Sums of squares for the gap of a 6-state chain with a matrix-product ground state

On an infinite chain with the states |0⟩, |1⟩, |2⟩, |3⟩, |4⟩, |5⟩, Ω has amplitudes ⋯A(s₁)A(s₂)⋯, where
A(0) = [[1,0,0], [0,1,0], [0,0,0]]
A(1) = [[0,0,0], [1,0,0], [0,0,0]]
A(2) = [[1,0,0], [0,1,0], [0,0,1]]
A(3) = [[0,0,0], [0,0,0], [1,0,0]]
A(4) = [[0,1,0], [0,0,1], [0,0,0]]
A(5) = [[0,0,2], [0,0,0], [0,0,0]]
In H = Σhᵢ, each h projects 2 adjacent sites on the kernel of their density matrix in Ω. Bound the bulk gap Δ.

All bounds are rounded outwards (lower ones down, upper ones up). The percentage width comes from the printed bounds, as does the percentage after “at least”, which is rounded down.

The entries of A(s₁)A(s₂) give the 2-site states that occur in Ω:
(1,1): |00⟩ + |02⟩ + |20⟩ + |22⟩ + |41⟩ + 2|53⟩
(1,2): |04⟩ + |24⟩ + |40⟩ + |42⟩
(1,3): 2|05⟩ + 2|25⟩ + |44⟩ + 2|52⟩
(2,1): |01⟩ + |10⟩ + |12⟩ + |21⟩ + |43⟩
(2,2): |00⟩ + |02⟩ + |14⟩ + |20⟩ + |22⟩
(2,3): |04⟩ + 2|15⟩ + |24⟩ + |42⟩
(3,1): |23⟩ + |30⟩ + |32⟩
(3,2): |34⟩
(3,3): |22⟩ + 2|35⟩
They span 9 of 36 dimensions. Products of length 2 span all 3×3 matrices and 3 sites have exactly 9 zero-energy states. So on any longer stretch those differ only by their end indices, and Ω is the infinite chain's only one. The range of h, split into the parts P that it does not mix, is the orthogonal complement, spanned by these orthogonal vectors (squared norms in brackets):
P₁: φ₁ = |03⟩ (1); φ₂ = |11⟩ (1); φ₃ = |13⟩ (1); φ₄ = |31⟩ (1); φ₅ = |33⟩ (1); φ₆ = |45⟩ (1); φ₇ = |50⟩ (1); φ₈ = |51⟩ (1); φ₉ = |54⟩ (1); φ₁₀ = |55⟩ (1)
P₂: φ₁₁ = |00⟩ − |02⟩ (2); φ₁₂ = |14⟩ − |20⟩ + |41⟩ (3); φ₁₃ = |00⟩ + |02⟩ − 2|22⟩ + |35⟩ (7); φ₁₄ = 2|14⟩ − 2|20⟩ − 4|41⟩ + 3|53⟩ (33); φ₁₅ = 55|00⟩ + 55|02⟩ − 70|14⟩ − 84|20⟩ + 44|22⟩ − 22|35⟩ − 14|41⟩ − 28|53⟩ (21406)
P₃: φ₁₆ = |01⟩ − |10⟩ (2); φ₁₇ = |12⟩ − |21⟩ (2); φ₁₈ = |01⟩ + |10⟩ − |12⟩ − |21⟩ (4); φ₁₉ = |01⟩ + |10⟩ + |12⟩ + |21⟩ − 4|43⟩ (20)
P₄: φ₂₀ = |04⟩ − |24⟩ (2); φ₂₁ = |04⟩ + |24⟩ − 2|42⟩ (6); φ₂₂ = 2|04⟩ − 3|15⟩ + 2|24⟩ − 6|40⟩ + 2|42⟩ (57)
P₅: φ₂₃ = |05⟩ − |25⟩ (2); φ₂₄ = 2|44⟩ − |52⟩ (5); φ₂₅ = 5|05⟩ + 5|25⟩ − 4|44⟩ − 8|52⟩ (130)
P₆: φ₂₆ = |23⟩ − |30⟩ (2); φ₂₇ = |23⟩ + |30⟩ − 2|32⟩ (6)

The transfer map E(X) = ΣA(s)XA(s)ᵀ is [[2,1,4], [1,2,1], [1,0,1]] on X₁₁,X₂₂,X₃₃, [[2,1], [0,1]] on X₁₂,X₂₃ (likewise transposed) and 1 on X₁₃ (likewise transposed). From (x − 1)⁴(x − 2)²(x − 4)(x² − x − 1) = 0 its top eigenvalue is λ = 4, with left eigenvector L = diag(2, 1, 3) and right R = diag(3, 2, 1). The next in modulus is 2, so the correlation length is 1.44.

Upper bound. Superpose, with phases zˣ = e^(ikx), the states in which site x has B in place of A, where B(0) = 4e₂₁, B(1) = 0, B(2) = 4e₂₁, B(3) = 0, B(4) = 4e₁₁, B(5) = e₁₂ − e₂₃ in matrix units eᵢⱼ. A term of H feels only the copies with B under it, and each φ with N ≠ 0 contributes:
φ | N = ⟨φ|BA + zAB⟩ | tr(N†LNR)/‖φ‖²
φ₆ | (8−z)e₁₃ | 130 − 32 cos k
φ₇ | e₁₂ | 4
φ₈ | e₁₁ | 6
φ₉ | e₁₃ | 2
φ₁₂ | −4e₂₁ | 16
φ₁₃ | ze₃₂ | 6/7
φ₁₄ | −11e₂₁ | 11
φ₁₅ | 308e₂₁ − 22ze₃₂ | 13068/973
φ₂₁ | −8e₁₁ + 8e₂₂ | 256/3
φ₂₂ | −16e₁₁ + (16−3z)e₂₂ | 2066/57 − (64/19) cos k
φ₂₄ | 7e₁₂ + e₂₃ | 197/5
φ₂₅ | (−24+10z)e₁₂ + (88−10z)e₂₃ | 5274/65 − (368/13) cos k
The sum 425.4 − (15728/247) cos k, over λ²tr(LR) = 176, is the energy per site: 2.055 at k = 0. Copies 0,1,2,3 sites apart overlap by 197/44, 2, 1, 1/2, and the Fourier sum of all overlaps is the squared norm per site, 549/44. So Δ ≤ 0.165. The single mode Σₓe^(ikx)(Oₓ − ⟨O⟩)Ω with O = |5⟩⟨5| and k = 0 gives 0.600. Optimizing B on 1, 2 sites (45, 270 parameters, 0.2 s) gives Δ ≤ 0.134, 0.123 at k = 0.

Lower bounds. Let εₘ be the least nonzero level of m consecutive terms with open ends. Terms more than 1 apart commute, so their products are ≥ 0, and ‖h‖ ≤ 1. Squaring the block and adding its translates, as Knabe did, then gives Δ ≥ (mεₘ − 1)/(m − 1), which no length below makes positive. More flexibly, a semidefinite program makes Σᵢⱼhᵢhⱼ/(m − |i − j|) − γΣhᵢ/m + Y⊗1 − 1⊗Y ≥ 0 on the block, where Y acts on the excited states of m − 1 terms, within each class of strings that they connect. Over all translates Y cancels and only distant products are missing, so H² ≥ γH and Δ ≥ γ.
m | largest matrix | εₘ ≥ | unknowns in Y | γ | seconds
2 | 36 | 0.2032 | 50 | fails (≈ −0.29) | 0.1
3 | 192 | 0.1941 | 2214 | 0.0834 | 9

What mattered at m = 3. Each version of that inequality is limited by a worst block state (uncertified), whose products at distance 0, 1, … add up to about the best γ, in units of its energy. With Y = 0 it has 30, 52, 18% of its energy on successive terms, whereas Y forces equal shares.
version | % of its energy in the leading parts of h | products by distance | γ
Y = 0 | P₁: 40, P₂: 25, P₆: 18, P₃: 15, the rest: 2 | 1.000, −1.219, 0.037 | none
no products beyond distance 1 | P₂: 39, P₁: 32, P₅: 12, P₄: 7, the rest: 10 | 1.000, −1.136 | none
full | P₁: 35, P₂: 22, P₃: 16, P₄: 12, the rest: 15 | 1.0000, −0.9670, 0.0504 | 0.0834
The best trial state puts 41, 12, 29, 5, 2, 11% of its energy in P₁, P₂, P₃, P₄, P₅, P₆.

So 0.0834 ≤ Δ ≤ 0.123, a width of 32% of the upper bound. The level ε₃ exceeds Δ by at least 57%. A ring of 5 sites has gap 0.117 (uncertified).